Certified bond orders and spin correlations of o-xylylene in the Hubbard model

The molecule is C₈H₈, with the SMILES C=C1C=CC=CC1=C. Its eight carbons, numbered in that order, have one π orbital each, and the eight bonds are 1–2–…–8 and 2–7. The Hamiltonian is H = −t Σ hᵢⱼ + U Σ nᵢ↑nᵢ↓, where hᵢⱼ = Σσ (c†ᵢσ cⱼσ + h.c.) hops along a bond. Here t = 1 and U = 2, so energies are in units of t.

Consider the lowest state of this finite lattice model with eight π electrons and total spin S = Sᶻ = 0, or the equal mixture if there are several. We bound its expectation values of 11 local operators X, such as h₃₄, n₁↑n₁↓ and S₃·S₄. A bond's order is ⟨hᵢⱼ⟩/2.

Bounds are rounded outwards (lower ones down, upper ones up). Ratios and percentages come from the printed numbers.

The Hückel levels are ±2.194, ±1.295, ±1.194 and ±0.295, so eight free electrons close a shell below a gap of 0.590. Atom by atom, the frontier orbitals are (0.54, 0.16, −0.34, −0.26, 0.26, 0.34, −0.16, −0.54) at −0.295 and (0.54, −0.16, −0.34, 0.26, 0.26, −0.34, −0.16, 0.54) at 0.295. A Lanczos vector of spin 0 over 4900 determinants shows that the lowest singlet has ⟨H⟩ ≤ −6.6520, against −6.1205 for the best determinant found, a correlation energy of 0.5315. So that singlet's ⟨X⟩ lies between the least and greatest values over all moments that obey its ceiling on ⟨H⟩, make ⟨A†B⟩ a positive semidefinite matrix, and have ⟨A†Z⟩ = 0 for Z = Σnᵢ − 8 and the total Sᶻ and S⁺. They are also invariant under spin rotations, particle–hole conjugation and the symmetry (1↔8, 2↔7, 3↔6, 4↔5). A and B run over 1, cᵢσ, nᵢ, nᵢ↑nᵢ↓, cᵢ↑cᵢ↓ and the spins Sᵢ and the families below, together with adjoints, spin-rotated images and i ↔ j.

level | added | moments | ⟨H⟩ ≥ | room under the ceiling | room/correlation energy | seconds for all X
1 | nᵢ↓cᵢ↑ on the 8 atoms | 100 | −7.0250 | 0.3730 | 70% | 2.0
2 | Sᶻᵢcⱼ↑ + S⁻ᵢcⱼ↓ on the 8 bonds; Sᶻᵢcₖ↑ + S⁻ᵢcₖ↓ on the 10 pairs i, k two bonds apart | 341 | −6.7319 | 0.0799 | 15% | 5.9
3 | c†ⱼ↓cᵢ↑cᵢ↓ on the 8 bonds; c†c and cc on all 28 pairs (the D, Q and G conditions); nᵢcⱼ↑ on the 8 bonds | 871 | −6.6905 | 0.0385 | 7.2% | 42
4 | stationarity conditions, ⟨[H, A†B]⟩ = 0, true of any eigenstate, for A and B of the form cᵢ↑ or nᵢ↓cᵢ↑ | 871 | −6.6872 | 0.0352 | 6.6% | 39

Each end of each interval on ⟨X⟩ has its own verified certificate.

X | free electrons | level 1 | level 2 | level 3 | level 4 | symmetry-averaged trial state
h₁₂ | 1.550 | [0.68, 1.77] | [1.02, 1.60] | [1.141, 1.536] | [1.262, 1.453] | 1.375
h₂₃ | 0.953 | [0.43, 1.49] | [0.68, 1.22] | [0.754, 1.121] | [0.863, 1.005] | 0.922
h₂₇ | 0.775 | [0.08, 1.43] | [0.47, 1.13] | [0.576, 1.028] | [0.715, 0.877] | 0.802
h₃₄ | 1.550 | [0.68, 1.77] | [1.13, 1.63] | [1.225, 1.576] | [1.330, 1.495] | 1.434
h₄₅ | 1.073 | [0.30, 1.74] | [0.67, 1.38] | [0.775, 1.277] | [0.930, 1.141] | 1.027
h₃₄ − h₂₇ | 0.775 | [−0.33, 1.35] | [0.20, 1.00] | [0.330, 0.885] | [0.500, 0.738] | 0.632
n₁↑n₁↓ | 0.250 | [0.01, 0.23] | [0.072, 0.175] | [0.087, 0.161] | [0.110, 0.143] | 0.127
n₂↑n₂↓ | 0.250 | [0.089, 0.288] | [0.143, 0.225] | [0.1558, 0.2110] | [0.1782, 0.1963] | 0.1872
S₁·S₇ | 0.000 | [−0.66, 0.66] | [−0.058, 0.118] | [−0.002, 0.097] | [0.006, 0.086] | 0.057
S₂·S₇ | −0.056 | [−0.62, 0.62] | [−0.22, 0.01] | [−0.178, −0.025] | [−0.150, −0.043] | −0.097
S₃·S₄ | −0.225 | [−0.65, 0.65] | [−0.44, −0.20] | [−0.401, −0.246] | [−0.356, −0.287] | −0.327

Level 1 proves that the interaction lowers ⟨n₁↑n₁↓⟩. Level 2 proves that bond 3–4 has a higher order than 2–7 and that the interaction lowers ⟨n₂↑n₂↓⟩. Level 3 proves that the interaction lowers ⟨S₃·S₄⟩. Level 4 proves that the spins on atoms 1 and 7 are ferromagnetically correlated. Subtracting level 4's intervals of h₃₄ and h₂₇ would give [0.453, 0.780], 1.37 times as wide as bounding the difference itself. Stationarity narrows the intervals by 19% for S₁·S₇ up to 67% for n₂↑n₂↓.

A worse trial state raises the ceiling. At level 3 the interval for h₂₇ then grows like this:

ceiling raised by | room | interval | width/√room
0 | 0.0385 | [0.576, 1.028] | 2.3
0.04 | 0.0785 | [0.475, 1.120] | 2.3
0.1 | 0.1385 | [0.364, 1.217] | 2.3
0.6 | 0.6385 | [−0.164, 1.618] | 2.2

From the first row to the third, the width goes as the room to the power 0.50, near the ½ expected if the least energy at fixed ⟨X⟩ is quadratic in ⟨X⟩.